Stark shift of 2-silylpyrrole at 15 kV/cm

Treat 2-silylpyrrole (SMILES [SiH3]c1ccc[nH]1) as a rigid rotor with principal axes a, b and c, ignoring nuclear spin. Its calculated dipole (B3LYP/def2-SVPD) is 0.36 D along the a axis and 1.5 D along the b axis. With no angular momentum about the field, a state is a function of the field's direction n = (x, y, z) in the frame (a, b, c). In GHz, with its rounded rotational constants, a coupling of 0.5034 per D·kV/cm and L = −i n×∇ on the unit sphere,

H = 8.15 L_x² + 1.93 L_y² + 1.59 L_z² − 2.7x − 11.3y.

Bound its lowest eigenvalue E, and how well 15 kV/cm orients the dipole. All claims are about this model, not about experiment.

Bounds, including derived ones and any figure marked "at least", are rounded outwards (lower ones down, upper ones up), and the field term's minimum is rounded down. Gaps and percentages come from the printed bounds.

The field term alone gives E ≥ −11.6181. To use the kinetic energy, take Barta's bound E ≥ min Hψ/ψ with ψ = exp(k·n). The linear part of this local energy is (3.52k_x − 2.7)x + (9.74k_y − 11.3)y, when k_z = 0, and the rest is −8.15(n×k)_x² − 1.93(n×k)_y² − 1.59(n×k)_z². Cancelling the linear part, with k ≈ (0.767, 1.16, 0), proves E ≥ −12.11, worse than before. The better choice k = (0.3, 0.67, 0) has

Hψ/ψ ≈ −1.644x − 4.774y − 0.714x² + 0.639xy − 0.143y² − 3.832z².

Add 3.84(x² + y² + z² − 1), which is zero, and complete the squares:

3.126(x + 0.1022y − 0.2629)² + 3.664(y − 0.6285)² + 0.007765z² − 5.504.

Done in exact fractions, this gives E ≥ −5.51.

From above, k = (0.45, 0.9, 0) has |⟨n⟩| = coth 2|k| − 1/(2|k|) = 0.539476, with |k| = 1.00623, and energy (0.539476/1.00623)(1.76·0.45² + 4.87·0.9² − 2.7·0.45 − 11.3·0.9). Hence E ≤ −3.797.

For a convergent ladder, keep the spherical harmonics up to J, and within the rest replace the field term by its minimum, about −11.6181. That lowers H and leaves only shell J + 1 coupled; higher shells lie above 1.59(J + 2)(J + 3) − 11.6181. At J = 0 the coupled levels solve E = −2.7²/[3(−8.10 − E)] − 11.3²/[3(−1.88 − E)], the rest of shell 1 lies at −1.54, and the bound is the least of all these.

J | lower | Ritz (upper) | gap/|E| | time
0 | −9.0 | 0 | 231% | 7 ms
1 | −4.41 | −3.54 | 22% | 5 ms
2 | −3.898 | −3.873 | 0.64% | 5 ms
3 | −3.88810 | −3.88768 | 0.011% | 6 ms
4 | −3.8879968 | −3.8879929 | 0.00010% | 7 ms
5 | −3.8879961 | −3.8879960 | 2.6×10⁻⁶% | 9 ms

So the exponentials miss E by 42% from below and 2.3% from above, and the ladder passes them at J = 1 and J = 2. Second-order perturbation theory, −(2.7²/3.52 + 11.3²/9.74)/3 = −5.06, is too low by at least 1.1. Harmonic libration about the field, with quanta 6.078 and 13.47, gives half their sum less 11.6181, or −1.844, too high by at least 2.0. Taken alone, the dipole along a gives [−0.61389, −0.61388] and the dipole along b gives [−3.5577, −3.5576]; their sum is too low by at least 0.28.

E is concave in the field, and its slope against the relative field is −√(2.7² + 11.3²)⟨cos⟩, for the angle between dipole and field. At 14.85 and 15.15 kV/cm it is at least −3.82416 and −3.95213, against at most −3.88799 midway. So (−3.82416 + 3.88799)/0.01 ≤ √(2.7² + 11.3²)⟨cos⟩ ≤ (−3.88799 + 3.95213)/0.01, and for 2-silylpyrrole ⟨cos⟩ lies in [0.5494, 0.5521]. The last Ritz state has ⟨n⟩ = (0.238, 0.509, 0), uncertified, for a dipole along (0.232, 0.973, 0). The next eigenvalue of this H, 3.52 above E without a field, lies in [1.650784, 1.650786] by the last row's matrices, which is 5.53878 to 5.53879 above it.

Gaps and ratios use the printed bounds unless stated. Intermediate decimals and uncertified values are each rounded from full precision, but the libration estimate uses the printed ones. The comparisons with E use the table's best bounds, which are tighter than the worked exponentials'.